Sobolev-type inequalities for a quadratic-plus-quartic potential on the line

(a) A particle on the line has H = −d²/dx² + V with V = 9x⁴ + x² (ħ²/2m = 1). E₀ is its lowest energy. Bound E₀ from below by integrals over the classically allowed region.
(b) As in (a), with V = 9x⁴ + 2x².

Bounds are rounded outwards (lower ones down, upper ones up), and integrals are rounded up. Gaps and percentages come from the rounded numbers as printed.

(a) The ground state has no node, so work among even states. By symmetry all formulas are written for x > 0.

On the line, a well −v binds with energy at most κ², where κ^(2p − 1) = Cₚ∫vᵖ, C₁ = 1/2, C₂ = 3/16 and C₃ = 5/36 (Keller's sharp form of Sobolev's inequality). V increases, so with μ = V(R) it is at least μ − v, where v = μ − V on |x| < R and 0 elsewhere.

With x = Rs, μ − V = a(1 − s⁴) + b(1 − s²), where a = 9R⁴ and b = R². With Iₚ = ∫vᵖ over (0, R), E₀ ≥ μ − (2CₚIₚ)^(2/(2p − 1)).

I₁ = R(4a/5 + 2b/3) = 36R⁵/5 + 2R³/3. At R = 0.6, with each term rounded up, that is at most 0.5599 + 0.144 = 0.7039, so E₀ ≥ 9·0.6⁴ + 0.6² − (0.7039)² > 1.0309.

I₂ = R(32a²/45 + 128ab/105 + 8b²/15) = 288R⁹/5 + 384R⁷/35 + 8R⁵/15. At R = 0.9, with each term rounded up, that is at most 22.32 + 5.25 + 0.32 = 27.89, so E₀ ≥ 9·0.9⁴ + 0.9² − ((3/8)·27.89)^(2/3) > 1.9324.

I₃ = R(128a³/195 + 1984a²b/1155 + 32ab²/21 + 16b³/35) = 31104R¹³/65 + 53568R¹¹/385 + 96R⁹/7 + 16R⁷/35. At R = 1, with each term rounded up, that is at most 478.6 + 139.2 + 13.8 + 0.5 = 632.1, so E₀ ≥ 9 + 1 − ((5/18)·632.1)^(2/5) > 2.0969.

Upper bound. The mean energy of any trial state is at least E₀. The state ψ = e^(−ax²/2) has ⟨xⁿ⁺²⟩/⟨xⁿ⟩ = (n + 1)/(2a), and kinetic energy a/2. So ⟨H⟩ = a/2 + 27/(4a²) + 1/(2a), which has a minimum near a = 3.11, and a = 3 gives E₀ ≤ 3/2 + 3/4 + 1/6 = 29/12 < 2.4167.

A more flexible state does better. Take ψ = (1 + 3x²/2)φ with φ = e^(−5x²/2), so that ψ′/φ = −15x³/2 − 2x. Averaging over the normalized φ², ⟨xⁿ⁺²⟩/⟨xⁿ⟩ = (n + 1)/10, so ⟨x²⟩ = 1/10, ⟨x⁴⟩ = 3/100, ⟨x⁶⟩ = 3/200 and ⟨x⁸⟩ = 21/2000. Then
  norm = ⟨9x⁴/4 + 3x² + 1⟩ = 27/400 + 3/10 + 1 = 547/400
  kinetic = ⟨225x⁶/4 + 30x⁴ + 4x²⟩ = 27/32 + 9/10 + 2/5 = 343/160
  potential = ⟨81x⁸/4 + 117x⁶/4 + 12x⁴ + x²⟩ = 1701/8000 + 351/800 + 9/25 + 1/10 = 8891/8000
and E₀ ≤ (343/160 + 8891/8000)/(547/400) = 26041/10940 < 2.3804.

So 2.0969 ≤ E₀ ≤ 2.3804, a gap of 12% of the zero-point energy. Numerically (uncertified) E₀ ≈ 2.37598. On the same scale the lower bounds 1.0309, 1.9324 and 2.0969 miss it by 57%, 19% and 12%, and the upper bounds 2.4167 and 2.3804 by 1.7% and 0.19%.

(b) With x = Rs, μ − V = a(1 − s⁴) + b(1 − s²), where a = 9R⁴ and b = 2R².

I₁ = R(4a/5 + 2b/3) = 36R⁵/5 + 4R³/3. At R = 0.6, with each term rounded up, that is at most 0.5599 + 0.288 = 0.8479, so E₀ ≥ 9·0.6⁴ + 2·0.6² − (0.8479)² > 1.1674.

I₂ = R(32a²/45 + 128ab/105 + 8b²/15) = 288R⁹/5 + 768R⁷/35 + 32R⁵/15. At R = 0.85, with each term rounded up, that is at most 13.35 + 7.04 + 0.95 = 21.34, so E₀ ≥ 9·0.85⁴ + 2·0.85² − ((3/8)·21.34)^(2/3) > 2.1422.

I₃ = R(128a³/195 + 1984a²b/1155 + 32ab²/21 + 16b³/35) = 31104R¹³/65 + 107136R¹¹/385 + 384R⁹/7 + 128R⁷/35. At R = 0.95, with each term rounded up, that is at most 245.7 + 158.3 + 34.6 + 2.6 = 441.2, so E₀ ≥ 9·0.95⁴ + 2·0.95² − ((5/18)·441.2)^(2/5) > 2.2911.

Upper bound. The state ψ = e^(−ax²/2) has ⟨xⁿ⁺²⟩/⟨xⁿ⟩ = (n + 1)/(2a), and kinetic energy a/2. So ⟨H⟩ = a/2 + 27/(4a²) + 1/a, which has a minimum near a = 3.22, and a = 3 gives E₀ ≤ 3/2 + 3/4 + 1/3 = 31/12 < 2.5834.

A more flexible state does better. Take ψ = (1 + 4x²/3)φ with φ = e^(−5x²/2), so that ψ′/φ = −20x³/3 − 7x/3. Averaging over the normalized φ², ⟨xⁿ⁺²⟩/⟨xⁿ⟩ = (n + 1)/10, so ⟨x²⟩ = 1/10, ⟨x⁴⟩ = 3/100, ⟨x⁶⟩ = 3/200 and ⟨x⁸⟩ = 21/2000. Then
  norm = ⟨16x⁴/9 + 8x²/3 + 1⟩ = 4/75 + 4/15 + 1 = 33/25
  kinetic = ⟨400x⁶/9 + 280x⁴/9 + 49x²/9⟩ = 2/3 + 14/15 + 49/90 = 193/90
  potential = ⟨16x⁸ + 248x⁶/9 + 43x⁴/3 + 2x²⟩ = 21/125 + 31/75 + 43/100 + 1/5 = 1817/1500
and E₀ ≤ (193/90 + 1817/1500)/(33/25) = 15101/5940 < 2.5423.

So 2.2911 ≤ E₀ ≤ 2.5423, a gap of 9.9% of the zero-point energy. Numerically (uncertified) E₀ ≈ 2.53938. On the same scale the lower bounds 1.1674, 2.1422 and 2.2911 miss it by 54%, 16% and 9.8%, and the upper bounds 2.5834 and 2.5423 by 1.7% and 0.11%.